The transverse-field Ising model on a 15-site fragment of the simple cubic lattice, at Γ = 0.5

With Pauli matrices on 15 sites, H = C − Γ Σ Xᵢ and C = Σ J ZᵢZⱼ over 24 bonds:
J = 1 on 1–3, 1–5, 3–4, 4–9, 5–6, 6–9, 7–10, 7–12, 10–11, 11–15, 12–13, 13–15
J = −1 on 1–2, 2–4, 2–6, 3–8, 5–8, 7–8, 8–9, 8–11, 8–13, 10–14, 12–14, 14–15
Bound the lowest energy E₀.

Bounds are rounded outwards (lower ones down, upper ones up), and the values g(b) are rounded down before they are summed. Errors come from the printed bounds.

C is least, −24, in 2 configurations, such as {3,5,7,8,9,11,13} down. So −24 − 15×0.5 = −31.5 ≤ E₀ ≤ −24. Give each site half of its bonds' energy, of size at most ½Σ|J|. Xᵢ anticommutes with that, so E₀ ≥ −14×√(0.5² + 1.5²) − √(0.5² + 3²) ≥ −25.178.

No off-diagonal element is positive, so E₀ ≥ min Hψ/ψ over configurations, for any ψ > 0 (Barta). Take ψ = r^(C/2) with r = 0.6. If flipping site i raises C by 2bᵢ, then Hψ/ψ = Σ g(bᵢ) with g(b) = −b/2 − 0.5×0.6ᵇ, which is at least −3.024 at b = 6, −2.065 at 4, −1.608 at 3, −1.18 at 2, −0.8 at 1, −0.5 at 0, −0.334 at −1, −0.389 at −2, −0.815 at −3, −1.859 at −4, −7.717 at −6. The worst configuration at 8 of the 21 values of C:
C | configurations | down spins of the worst | Hψ/ψ
−24 | 2 | {3,5,7,8,9,11,13} | g(6) + 14g(3) ≥ −25.536
−18 | 32 | {1,3,5,7,8,9,11,13} | g(6) + 10g(3) + 3g(1) + g(−3) ≥ −22.319
−16 | 60 | {1,2,4,6,10,12} | g(6) + 8g(3) + 4g(1) + 2g(−1) ≥ −19.756
−12 | 256 | {3,5,7,9,11,13} | 8g(3) + 6g(1) + g(−6) ≥ −25.381
−6 | 2496 | {1,3,5,7,9,11,13} | 6g(3) + 5g(1) + 2g(−1) + g(−3) + g(−6) ≥ −22.848
0 | 5512 | {1,2,4,6,8} | 5g(3) + 3g(1) + 3g(−1) + 3g(−3) + g(−6) ≥ −21.604
8 | 1278 | {1,4,8} | g(3) + 3g(1) + 7g(−1) + 3g(−3) + g(−6) ≥ −16.508
24 | 2 | {2,8,14} | 14g(−3) + g(−6) ≥ −19.127
The other 13 values of C give at least −22.254, so Barta's bound is E₀ ≥ −25.536.

The eigenvector certifies −24.60567 ≤ E₀ ≤ −24.60566. It has mean X ≈ 0.16, and weight ≈ 0.91 on the 2 minima of C. Optimized Barta and Rayleigh bounds, with sizes counted after symmetry, and errors from that upper end relative to the 0.60566 that it gains below −24:
  log ψ ∝ C (1 parameter): −25.525 (152%) and −24.414 (32%)
  a weight per bond (3 parameters): −25.163 (92%) and −24.461 (24%)
  + ZᵢZⱼ at distance 2 (8 parameters, 0.2 s): −24.644 (6.3%) and −24.577 (4.7%)
  + all ZᵢZⱼ (15 parameters, 0.1 s): −24.625 (3.2%) and −24.5979 (1.3%)
  + any function of each bᵢ (22 parameters, 0.4 s): −24.6085 (0.47%) and −24.6041 (0.26%)
Minimizing ⟨H⟩ subject only to ⟨O†O⟩ ≥ 0 needs no enumeration. It gives −24.693 (14%; 49 moments) with O spanned by 1 and single Paulis, −24.693 (14%; 85 moments) with bond ZZ too and −24.60647 (0.13%; 429 moments, 0.9 s) with all bond strings.

The two simple lower bounds at other fields, each retuned:
Γ | anticommutation ≥ | r | Barta ≥ | E₀ ≤
0.25 | −24.31 | 0.53 | −24.53 | −24.15
1 | −28.41 | 0.6872 | −28.65 | −26.44
3 | −51.21 | 0.8536 | −51.29 | −47.25
10 | −152.01 | 0.9515 | −152.03 | −150.60